Eight protons and eight neutrons in the 0g9/2 shell with a repulsion in J = 9 pairs alone: bounds on the lowest I = 0, T = 0 level

Eight protons and eight neutrons occupy one j = 9/2 orbit, a finite basis of 20 states. In MeV,
H = n₉,
where n_J counts the pairs of angular momentum J = 0, …, 9 (isospin 1 for even J, 0 for odd). The lowest level thus has as few J = 9 pairs as its quantum numbers permit. Bound E, the lowest of the three levels with total spin I = 0 and isospin T = 0.

After allowing for any numerical error, bounds are rounded outwards (lower ones down, upper ones up). The percentage comes from the printed numbers.

⟨H⟩ depends only on the mean n_J ≥ 0, so minimizing it under any conditions that every state obeys bounds E from below. There are 16·15/2 = 120 pairs, so E ≥ 120·0 = 0. Written as a sum over pairs, T² fixes Y = n₀ + n₂ + n₄ + n₆ + n₈ at T(T + 1)/2 + 3·16·14/8 = 84. Likewise I² fixes X = 2 n₁ + 6 n₂ + 12 n₃ + 20 n₄ + 30 n₅ + 42 n₆ + 56 n₇ + 72 n₈ + 90 n₉ at I(I + 1) + 16·14·j(j + 1) = 5544. These sum rules still give 0.000, at n₆ = 84 and n₇ = 36.

The square of the rank-k multipole operator (k = 2, …, 9) can't be negative. Recoupled into pairs, it is G_k = 16 + 2 Σ R_k(J) n_J ≥ 0, with R_k(J) = −10(−1)^J{9/2 9/2 J; 9/2 9/2 k} (a 6j symbol). The isovector one (k ≥ 1) is G′_k = 48 + 2 (Σ_(J even) − 3 Σ_(J odd)) R_k(J) n_J ≥ 0. The four holes form pairs too. In a channel of w = 2J + 1 (singlet) or 3(2J + 1) (triplet) states, reordering the operators counts h_J = n_J + w(1 − 2·16/20) ≥ 0 of them, so n₀ ≥ 9/5, n₁ ≥ 9/5, n₂ ≥ 9, n₃ ≥ 21/5, n₄ ≥ 81/5, n₅ ≥ 33/5, n₆ ≥ 117/5, n₇ ≥ 9, n₈ ≥ 153/5 and n₉ ≥ 57/5. The SO(5) quasi-spin Casimir gives n₀ = [(16 − v)(10 − v)/4 + t(t + 1)]/10 at seniority v and reduced isospin t. State counting allows (v, t) = (0, 0) and (4, 0), with n₀ = 4 and 9/5, so n₀ ≤ 4.

Of these 28 inequalities the minimum violates 15. Each step imposes the violated one that raises the bound most. Only the closest runners-up are named, and bounds come from the unrounded minima.
1. Imposing n₉ ≥ 57/5 gives E ≥ 11.4000, at n₅ = 969/65, n₆ = 84, n₇ = 126/13 and n₉ = 57/5. In its place, n₀ ≥ 9/5 would give no gain, n₁ ≥ 9/5 would give no gain and n₂ ≥ 9 would give no gain.
2. Imposing n₀ ≥ 9/5 gains nothing, but moves the minimum to n₀ = 9/5, n₅ = 12, n₆ = 411/5, n₇ = 63/5 and n₉ = 57/5.
3. Imposing n₁ ≥ 9/5 gains nothing, but moves the minimum to n₀ = 9/5, n₁ = 9/5, n₅ = 537/65, n₆ = 411/5, n₇ = 189/13 and n₉ = 57/5.
4. Imposing n₂ ≥ 9 gains nothing, but moves the minimum to n₀ = 9/5, n₁ = 9/5, n₂ = 9, n₆ = 69.56, n₇ = 114/5, n₈ = 91/25 and n₉ = 57/5.
5. Imposing n₃ ≥ 21/5 gains nothing, but moves the minimum to n₀ = 9/5, n₁ = 9/5, n₂ = 9, n₃ = 21/5, n₆ = 317/5, n₇ = 93/5, n₈ = 49/5 and n₉ = 57/5.
6. Imposing n₄ ≥ 81/5 gains nothing, but moves the minimum to n₀ = 9/5, n₁ = 9/5, n₂ = 9, n₃ = 21/5, n₄ = 81/5, n₆ = 883/25, n₇ = 93/5, n₈ = 542/25 and n₉ = 57/5.
7. Imposing n₅ ≥ 33/5 gains nothing, but moves the minimum to n₀ = 9/5, n₁ = 9/5, n₂ = 9, n₃ = 21/5, n₄ = 81/5, n₅ = 33/5, n₆ = 148/5, n₇ = 12, n₈ = 137/5 and n₉ = 57/5.
8. Imposing n₈ ≥ 153/5 gains nothing, but moves the minimum to n₀ = 143/35, n₁ = 9/5, n₂ = 9, n₃ = 21/5, n₄ = 81/5, n₅ = 33/5, n₆ = 844/35, n₇ = 12, n₈ = 153/5 and n₉ = 57/5.
9. G₃ = 16 − (6006 n₀ + 4550 n₁ + 2093 n₂ − 555 n₃ − 2429 n₄ − 2709 n₅ − 1120 n₆ + 1568 n₇ + 2940 n₈ − 1764 n₉)/3003 is −1.87 there. Imposing G₃ ≥ 0 gains nothing, but moves the minimum to n₀ ≈ 2.92, n₁ ≈ 2.71, n₂ = 9, n₃ = 21/5, n₄ = 81/5, n₅ = 33/5, n₆ ≈ 25.28, n₇ ≈ 11.09, n₈ = 153/5 and n₉ = 57/5.
Now all 28 hold, and n₀ ≥ 9/5 and n₁ ≥ 9/5 are no longer tight. The linear program's multipliers give a certificate, in which no term after the first is negative in this sector. Using Σ n_J = 120,
H = 11.4 + h₉ ≥ 11.4.
Leaving out one group at a time, the linear program falls to 9.124 without the hole pairs, and can spare seniority, the G′_k, the even-rank G_k or the odd-rank G_k.

Trial states in this sector bound E from above. The one of seniority 0, with n_J ≈ 4.00, 1.96, 9.09, 4.58, 16.36, 7.20, 23.64, 9.82, 30.91, 12.44, gives E ≤ 12.437. One of greatest G₂, with n_J ≈ 2.99, 2.56, 10.63, 4.42, 16.38, 6.61, 23.40, 9.00, 30.60, 13.40, gives E ≤ 13.399. The best I = 0, T = 0 vector in 145 determinants (0.1 s), with n_J ≈ 2.72, 1.80, 9.96, 4.21, 16.48, 7.35, 24.14, 11.24, 30.71, 11.40, gives E ≤ 11.4001. Before rounding, the best vector is within 10⁻⁶ MeV of the linear program (5 ms), so 11.4000 ≤ E ≤ 11.4001 MeV. The sum rules alone fell short by 1100% of the 1.0363 MeV of binding below 12.4364, the mean energy of all T = 0 states.

For 16 nucleons and I = 0, each isospin has its own value of Y, and so its own lower bound and upper bound:
T | levels | linear program | E ≤
0 | 3 | 11.40 | 11.41
2 | 2 | 11.40 | 11.41
The best trial state has T = 0, but these figures don't exclude T = 2 as the lowest.